An exciton in an anisotropic sheet

The reduced masses along x and y are 1 and 2. In effective atomic units H = ½p_x² + 0.25p_y² − 1/r. Enclose E, the lowest level with even parity under x → −x and even parity under y → −y, in the 2D continuum.

Bounds are rounded outwards (lower ones down, upper ones up). Gaps and percentages come from the printed numbers.

Lowering every inverse mass to 0.5 leaves a Coulomb level with n = 1/2, so E ≥ −1/(2·0.5·0.5²) ≥ −4.000. From above, the trial function e^(−λr) with n, abs(m) = 1/2, 0 has ⟨H⟩ = 0.375λ² − 2λ, and λ = 2.7 gives E ≤ −2.666.

To prove E ≥ ε, show that H − ε has no negative eigenvalue. For a share t of the kinetic energy, write H − ε = [t(p² + λ²)/2 − 1/r] + W. The bracket is diagonal in the Sturmians, which are Coulomb functions with the common exponent λ and ⟨1/r⟩ = 1. Its entries are tλn − 1, with n = radial nodes + |m| + ½, so only the first few are negative. W is a sum of squares ‖Xψ‖². Projecting each Xψ on a few Sturmians can only lower it, and leaves a finite matrix (Bazley–Fox).

Take t = 0.5, λ = 3.4 and ε = −2.891, so that W = 0.25p_x² + 0.001. Drop the last term, which is positive. Let c₁ to c₁₂ be ψ's coefficients on (n, abs(m)) = (1/2, 0), (3/2, 0), (5/2, 0), (5/2, 2), (7/2, 0), (7/2, 2), (9/2, 0), (9/2, 2), (9/2, 4), (11/2, 0), (11/2, 2), (11/2, 4). The bracket is nonnegative on all others, and on these it gives
  −0.15c₁² + 1.55c₂² + 3.25c₃² + 3.25c₄² + 4.95c₅² + 4.95c₆² + 6.65c₇² + 6.65c₈² + 6.65c₉² + 8.35c₁₀² + 8.35c₁₁² + 8.35c₁₂².
Projected on n ≤ 9/2, the term in p_x² adds
  0.1983(c₁ + (6/7)c₂ − (5/14)c₃ − (25√3/28)c₄ − (1/2)c₅ − (√15/4)c₆ − (9/14)c₇ − (9√5/28)c₈ − (5/14)c₁₀ − (√105/28)c₁₁)²
  + 0.3643(c₂ + (3/4)c₃ + (√3/8)c₄ − (7/12)c₅ − (7√15/24)c₆ − (3/4)c₇ − (3√5/8)c₈ − (5/12)c₁₀ − (√105/24)c₁₁)²
  + 0.4781(c₃ + (√3/6)c₄ + (5/9)c₅ + (√15/18)c₆ − c₇ − (√5/2)c₈ − (5/9)c₁₀ − (√105/18)c₁₁)²
  + 0.5123(c₄ + (7√5/45)c₆ − (√15/15)c₈ − (2√105/15)c₉ − (√35/45)c₁₁ − (2√105/45)c₁₂)²
  + 0.4722(c₅ + (√15/10)c₆ − c₁₀ − (√105/10)c₁₁)²
  + 0.4958(c₆ − (√7/7)c₁₁ − (2√21/7)c₁₂)².
The sum has the diagonal 0.0483, 2.06, 3.96, 4.29, 5.74, 6.25, 7.41, 7.64, 7.61, 9.06, 9.17, 9.31. Eliminating c₁₂ down to c₁ gives the pivots 9.31, 9.17, 9.00, 7.59, 7.59, 7.29, 6.16, 5.64, 4.20, 3.81, 1.94, 0.0059. With no negative pivots, E ≥ −2.891.

Now every square is projected on n ≤ N + 1 and abs(m) ≤ max abs(m) + 1. The upper bound is Rayleigh–Ritz's on n ≤ N, with its own λ, and both are checked in interval arithmetic.
N | max abs(m) | functions | λ | t | lower | upper | gap/binding | seconds, given λ
1/2 | 0 | 1 | 3.5 | 0.49 | −3.10 | −2.66 | 0.16 | 0.02
3/2 | 1 | 2 | 3.5 | 0.48 | −2.98 | −2.66 | 0.11 | 0.02
5/2 | 2 | 4 | 3.5 | 0.47 | −2.91 | −2.776 | 0.048 | 0.02
9/2 | 4 | 9 | 3.5 | 0.46 | −2.849 | −2.7908 | 0.021 | 0.02
13/2 | 6 | 16 | 3.5 | 0.46 | −2.826 | −2.7936 | 0.012 | 0.02
19/2 | 9 | 30 | 3.5 | 0.45 | −2.813 | −2.7945 | 0.0066 | 0.02
27/2 | 10 | 54 | 3.5 | 0.45 | −2.8047 | −2.79496 | 0.0035 | 0.02
39/2 | 12 | 98 | 3.5 | 0.45 | −2.8001 | −2.79510 | 0.0018 | 0.03
55/2 | 15 | 168 | 3.5 | 0.45 | −2.7978 | −2.79513 | 9.6e-4 | 0.05
79/2 | 19 | 310 | 3.5 | 0.45 | −2.7965 | −2.79514 | 4.9e-4 | 0.1
111/2 | 24 | 572 | 3.5 | 0.45 | −2.79584 | −2.79515 | 2.5e-4 | 0.4
The binding energy obeys 2.79515 ≤ −E ≤ 2.79584, and relative gaps use its lower end. The earlier lower bounds fall short of the best upper one by 43% (heaviest mass) and 3.4% (the worked projection).

At N = 79/2 and ε = −2.7965, W = 0.275p_x² + 0.025p_y² + 0.04025. Without the term in p_x², the bound is −4.3; without p_y², the bound is −2.94.

Keeping only the lowest angular momenta, at N = 79/2 and the same λ, with t searched afresh:
max abs(m) | its weight in ψ at N = 111/2 (uncertified) | lower | upper
0 | 0.9845 | −2.822 | −2.66
2 | 0.0152 | −2.7971 | −2.7922
4 | 2.2e-4 | −2.7965 | −2.79508
6 | 3.7e-6 | −2.7965 | −2.79514
8 | 7.2e-8 | −2.7965 | −2.79514

The best Ritz function's moments (uncertified), with the first trial's in brackets, are ⟨1/r⟩ ≈ 5.59 (5.40), ⟨x²⟩ ≈ 0.127 (0.103), ⟨y²⟩ ≈ 0.0708 (0.103), ⟨p_x²⟩ ≈ 2.99 (3.65) and ⟨p_y²⟩ ≈ 5.21 (3.65).

Other levels, bounded the same way:
sector | level | lower | upper | level − E ≥ | ≤
even in x, odd in y | 1 | −0.3682 | −0.3681 | 2.4269 | 2.4278
odd in x, even in y | 1 | −0.2606 | −0.2605 | 2.5345 | 2.5354
odd in x, odd in y | 1 | −0.1107 | −0.1105 | 2.6844 | 2.6854

Varying the mass along y:
mass along y | binding at least | at most
0.6 | 1.5392 | 1.5396
1.4 | 2.3598 | 2.3602
2 | 2.7951 | 2.7959
2.8 | 3.2605 | 3.2621